From DQG towards DQG+T1+T2, one inequality at a time: HSiN⁺ with Si–N at 3.3 Å, (7e, 8o)

The model geometry is linear, with these bond lengths in Å: Si–N 1.63; Si–H 1.49. From there Si–N is set to 3.3 Å, the pieces moving rigidly. H is the Coulomb Hamiltonian of 7 electrons in the 8 natural orbitals of a ²B₂ CASSCF/cc-pVDZ solution, with 7 inner orbitals (5 a₁, 1 b₁, 1 b₂) kept full. This finite model is defined by its integrals in double precision, and its lower bounds say nothing about the continuum.

Orbitals (C2v labels; main atomic weights):
1 (a₁): σ(Si–H); Si 3s 54%, H 1s 36%
2 (a₁): σ(Si–N); N 2p 45%, Si 3p 27%
3 (b₁): π(Si–N); N 2p 50%, Si 3p 50%
4 (b₂): N 2pπ
5 (b₁): π*(Si–N); Si 3p 50%, N 2p 50%
6 (a₁): σ*(Si–N); N 2p 54%, Si 3s 19%
7 (a₁): σ*(Si–H); Si 3p 44%, H 1s 43%
8 (b₂): Si 3pπ

The determinant Φ with occupations |22210000⟩ and unpaired spins up lies at −343.0964 hartree. E is H's lowest doublet eigenvalue, in millihartree (mEh) from there, and −E will be called the correlation energy. Starting from the DQG lower bound, how much does each short violated inequality of type T1 or T2 buy?

Energy bounds are rounded outwards (lower ones down, upper ones up). The gaps and percentages that follow come from the printed numbers.

⟨H⟩ is linear in the one- and two-electron density matrices (the moments), so its minimum under conditions that every state obeys is a lower bound, here certified in interval arithmetic. The minimizing moments are called the optimum. With annihilators a, occupations n = a†a and their total N, ⟨B†B⟩ ≥ 0 for any linear combination B of monomials aa (D), a†a† (Q) or a†a (G). For aaa (T1) or a†aa (T2), the three-electron terms cancel in ⟨B†B + BB†⟩ ≥ 0. With S_z = S = 1/2, the sum rules are ⟨X(N↑ − 4)⟩ = ⟨X(N↓ − 3)⟩ = ⟨XS₊⟩ = 0 for X = 1 or a†a.

Full CI (588 ²B₂ functions) gives a state Ψ with the leading weights |22210000⟩ 0.184, |21111100⟩ 0.150, |22012000⟩ 0.147, |22111000⟩ 0.109, |20210200⟩ 0.092, |20012200⟩ 0.085 and occupations 1.961, 1.206, 1.056, 1.000, 0.944, 0.792, 0.025, 0.016. With such a weight, Φ may lie well above the Hartree–Fock determinant, which would make relative gaps look smaller. Another doublet lies only about 41 mEh higher, so an optimum may resemble a mixture of states more than Ψ. Ψ proves E ≤ −415.97 and is numerically exact, so a lower bound's gap to that is its own slack. DQG gives E ≥ −444.0, a gap of 6.7% of the correlation energy, and DQG+T1+T2 gives E ≥ −418.08 (0.51%, in 6.3 s). Each step below finds a few monomials that expose a violation in the last optimum, imposes the condition on all their combinations (a small block of its matrix), and minimizes again. Progress is given as a share of the way from DQG to DQG+T1+T2. Moments are uncertified, and those of the DQG optimum include the occupations 1.933, 1.314, 0.978, 0.986, 0.772, 0.885, 0.041, 0.091.

Step 1. The optimum violates T1 on orbitals 3 [π(Si–N)] and 5 [π*(Si–N)]. Take B₁ = a₅↓a₅↑a₃↓ and B₂ = a₅↓a₃↓a₃↑ (braces are anticommutators).
rounded mean of | Ψ | DQG
{B₁†, B₁} = n₃↓n₅↑n₅↓ + (1−n₃↓)(1−n₅↑)(1−n₅↓) = 1 − n₃↓ − n₅↑ − n₅↓ + n₃↓n₅↑ + n₃↓n₅↓ + n₅↑n₅↓ | 0.000 | 0.069
{B₂†, B₂} = n₃↑n₃↓n₅↓ + (1−n₃↑)(1−n₃↓)(1−n₅↓) | 0.000 | 0.030
{B₁†, B₂} = −[n₃↓n₅↓ − (1−n₃↓)(1−n₅↓)]a†₅↑a₃↑ = (1 − n₃↓ − n₅↓)a†₅↑a₃↑ | 0.000 | −0.091
In the last column the cross term's size exceeds the Cauchy–Schwarz limit √(0.069×0.030) = 0.045. For B = B₁ + B₂, ⟨B†B + BB†⟩ = 0.069 + 0.030 − 2×0.091 = −0.083, against 0.000 in Ψ. Then E ≥ −444.0, with no visible gain.

Step 2. The optimum violates T1 on orbitals 2 [σ(Si–N)] and 6 [σ*(Si–N)]. Take B₁ = a₆↑a₂↓a₂↑ and B₂ = a₆↓a₆↑a₂↑.
rounded mean of | Ψ | after step 1
{B₁†, B₁} = n₂↑n₂↓n₆↑ + (1−n₂↑)(1−n₂↓)(1−n₆↑) = 1 − n₂↑ − n₂↓ − n₆↑ + n₂↑n₂↓ + n₂↑n₆↑ + n₂↓n₆↑ | 0.002 | 0.090
{B₂†, B₂} = n₂↑n₆↑n₆↓ + (1−n₂↑)(1−n₆↑)(1−n₆↓) | 0.002 | 0.046
{B₁†, B₂} = −[n₂↑n₆↑ − (1−n₂↑)(1−n₆↑)]a†₂↓a₆↓ = (1 − n₂↑ − n₆↑)a†₂↓a₆↓ | −0.001 | −0.096
In the last column the cross term's size exceeds the Cauchy–Schwarz limit √(0.090×0.046) = 0.064. For B = B₁ + B₂, ⟨B†B + BB†⟩ = 0.090 + 0.046 − 2×0.096 = −0.056, against 0.002 in Ψ. Then E ≥ −443.9, up by 0.1, and 0.4% of the way.

Step 3. The optimum violates T2 on orbitals 3 [π(Si–N)], 5 [π*(Si–N)] and 8 [Si 3pπ]. Take B₁ = a†₈↓a₈↑a₅↑ and B₂ = a†₈↓a₈↑a₃↑.
rounded mean of | Ψ | after step 2
{B₁†, B₁} = n₅↑n₈↑(1−n₈↓) + (1−n₅↑)(1−n₈↑)n₈↓ = n₈↓ + n₅↑n₈↑ − n₅↑n₈↓ − n₈↑n₈↓ | 0.000 | 0.030
{B₂†, B₂} = n₃↑n₈↑(1−n₈↓) + (1−n₃↑)(1−n₈↑)n₈↓ | 0.000 | 0.005
{B₁†, B₂} = [n₈↑(1−n₈↓) − (1−n₈↑)n₈↓]a†₅↑a₃↑ = (n₈↑ − n₈↓)a†₅↑a₃↑ | 0.000 | 0.033
In the last column the cross term's size exceeds the Cauchy–Schwarz limit √(0.030×0.005) = 0.012. For B = B₁ − B₂, ⟨B†B + BB†⟩ = 0.030 + 0.005 − 2×0.033 = −0.031, against 0.000 in Ψ. Then E ≥ −443.9, with no visible gain.

Step 4. The optimum violates T2 on orbitals 4 [N 2pπ] and 8 [Si 3pπ]. For B = a†₈↓a₈↑a₄↑, {B†, B} = n₄↑n₈↑(1−n₈↓) + (1−n₄↑)(1−n₈↑)n₈↓ = n₈↓ + n₄↑n₈↑ − n₄↑n₈↓ − n₈↑n₈↓ has the rounded mean 0.000 in Ψ, but −0.017 in that optimum. Then E ≥ −443.8, up by 0.1, and 0.8% of the way.

Step 5. The optimum violates T2 on orbitals 1 [σ(Si–H)], 2 [σ(Si–N)], 6 [σ*(Si–N)] and 8 [Si 3pπ]. Take B₁ = a†₆↓a₈↓a₁↑ and B₂ = a†₂↓a₈↓a₁↑.
rounded mean of | Ψ | after step 4
{B₁†, B₁} = n₁↑(1−n₆↓)n₈↓ + (1−n₁↑)n₆↓(1−n₈↓) = n₆↓ − n₁↑n₆↓ + n₁↑n₈↓ − n₆↓n₈↓ | 0.005 | 0.023
{B₂†, B₂} = n₁↑(1−n₂↓)n₈↓ + (1−n₁↑)n₂↓(1−n₈↓) | 0.006 | 0.004
{B₁†, B₂} = −[n₁↑n₈↓ − (1−n₁↑)(1−n₈↓)]a†₂↓a₆↓ = (1 − n₁↑ − n₈↓)a†₂↓a₆↓ | 0.002 | −0.026
In the last column the cross term's size exceeds the Cauchy–Schwarz limit √(0.023×0.004) = 0.010. For B = B₁ + B₂, ⟨B†B + BB†⟩ = 0.023 + 0.004 − 2×0.026 = −0.025, against 0.015 in Ψ. Then E ≥ −443.7, up by 0.1, and 1.2% of the way.

Step 6. The optimum violates T2 on orbitals 4 [N 2pπ] and 5 [π*(Si–N)]. For B = a†₅↓a₄↓a₄↑, {B†, B} = n₄↑n₄↓(1−n₅↓) + (1−n₄↑)(1−n₄↓)n₅↓ = n₅↓ + n₄↑n₄↓ − n₄↑n₅↓ − n₄↓n₅↓ has the rounded mean 0.000 in Ψ, but −0.010 in that optimum. Then E ≥ −443.7, with no visible gain.

Step 7. The optimum violates T1 on orbitals 3 [π(Si–N)], 4 [N 2pπ] and 5 [π*(Si–N)]. Take B₁ = a₅↑a₄↓a₄↑ and B₂ = a₄↓a₄↑a₃↑.
rounded mean of | Ψ | after step 6
{B₁†, B₁} = n₄↑n₄↓n₅↑ + (1−n₄↑)(1−n₄↓)(1−n₅↑) = 1 − n₄↑ − n₄↓ − n₅↑ + n₄↑n₄↓ + n₄↑n₅↑ + n₄↓n₅↑ | 0.000 | 0.003
{B₂†, B₂} = n₃↑n₄↑n₄↓ + (1−n₃↑)(1−n₄↑)(1−n₄↓) | 0.000 | −0.003
{B₁†, B₂} = [n₄↑n₄↓ − (1−n₄↑)(1−n₄↓)]a†₅↑a₃↑ = −(1 − n₄↑ − n₄↓)a†₅↑a₃↑ | 0.000 | 0.013
The last column's −0.003 for B₂ is already impossible, and the cross term makes it worse. For B = B₁ − B₂, ⟨B†B + BB†⟩ = 0.003 − 0.003 − 2×0.013 = −0.026, against 0.000 in Ψ. Then E ≥ −443.7, with no visible gain.

Step 8. The optimum violates T2 on orbitals 2 [σ(Si–N)], 3 [π(Si–N)], 4 [N 2pπ] and 5 [π*(Si–N)]. Take B₁ = a†₅↑a₄↓a₃↓, B₂ = a†₂↑a₄↓a₂↓ and B₃ = a†₃↑a₄↓a₃↓.
rounded mean of | Ψ | after step 7
{B₁†, B₁} = n₃↓n₄↓(1−n₅↑) + (1−n₃↓)(1−n₄↓)n₅↑ = n₅↑ + n₃↓n₄↓ − n₃↓n₅↑ − n₄↓n₅↑ | 0.368 | 0.283
{B₂†, B₂} = (1−n₂↑)n₂↓n₄↓ + n₂↑(1−n₂↓)(1−n₄↓) | 0.111 | 0.111
{B₃†, B₃} = (1−n₃↑)n₃↓n₄↓ + n₃↑(1−n₃↓)(1−n₄↓) | 0.110 | 0.092
{B₁†, B₂} = [n₄↓ + (1−n₄↓)]a†₂↑a†₃↓a₅↑a₂↓ = a†₂↑a†₃↓a₅↑a₂↓ | −0.006 | −0.013
{B₁†, B₃} = −[n₃↓n₄↓ − (1−n₃↓)(1−n₄↓)]a†₃↑a₅↑ = (1 − n₃↓ − n₄↓)a†₃↑a₅↑ | −0.110 | −0.151
{B₂†, B₃} = [n₄↓ + (1−n₄↓)]a†₂↓a†₃↑a₃↓a₂↑ = a†₂↓a†₃↑a₃↓a₂↑ | −0.054 | −0.064
For B = B₁ + B₂ + 2B₃, the last column gives ⟨B†B + BB†⟩ = 0.283 + 0.111 + 4×0.092 − 2×0.013 − 4×0.151 − 4×0.064 = −0.124, against 0.251 in Ψ. Then E ≥ −443.7, with no visible gain.

Some later steps, taken in the same way:
step | type | the block's lowest eigenvalue | E ≥ | of the way | gap over −E
10 | T1 | −0.0091 | −443.5 | 1.9% | 6.6%
15 | T2 | −0.0073 | −443.4 | 2.3% | 6.6%
20 | T1 | −0.0055 | −443.2 | 3.1% | 6.5%
30 | T1 | −0.0056 | −442.9 | 4.2% | 6.5%
40 | T1 | −0.0060 | −442.6 | 5.4% | 6.4%

At step 10, withdrawing the block of step 1, 2, 3, 4, 5, 6, 7 or 8 would cost 0.1, 0.1, 0.1, under 0.1, under 0.1, under 0.1, under 0.1 or 0.1 mEh. After step 40, the whole matrices still have an eigenvalue of −0.036 in T1 and −0.051 in T2.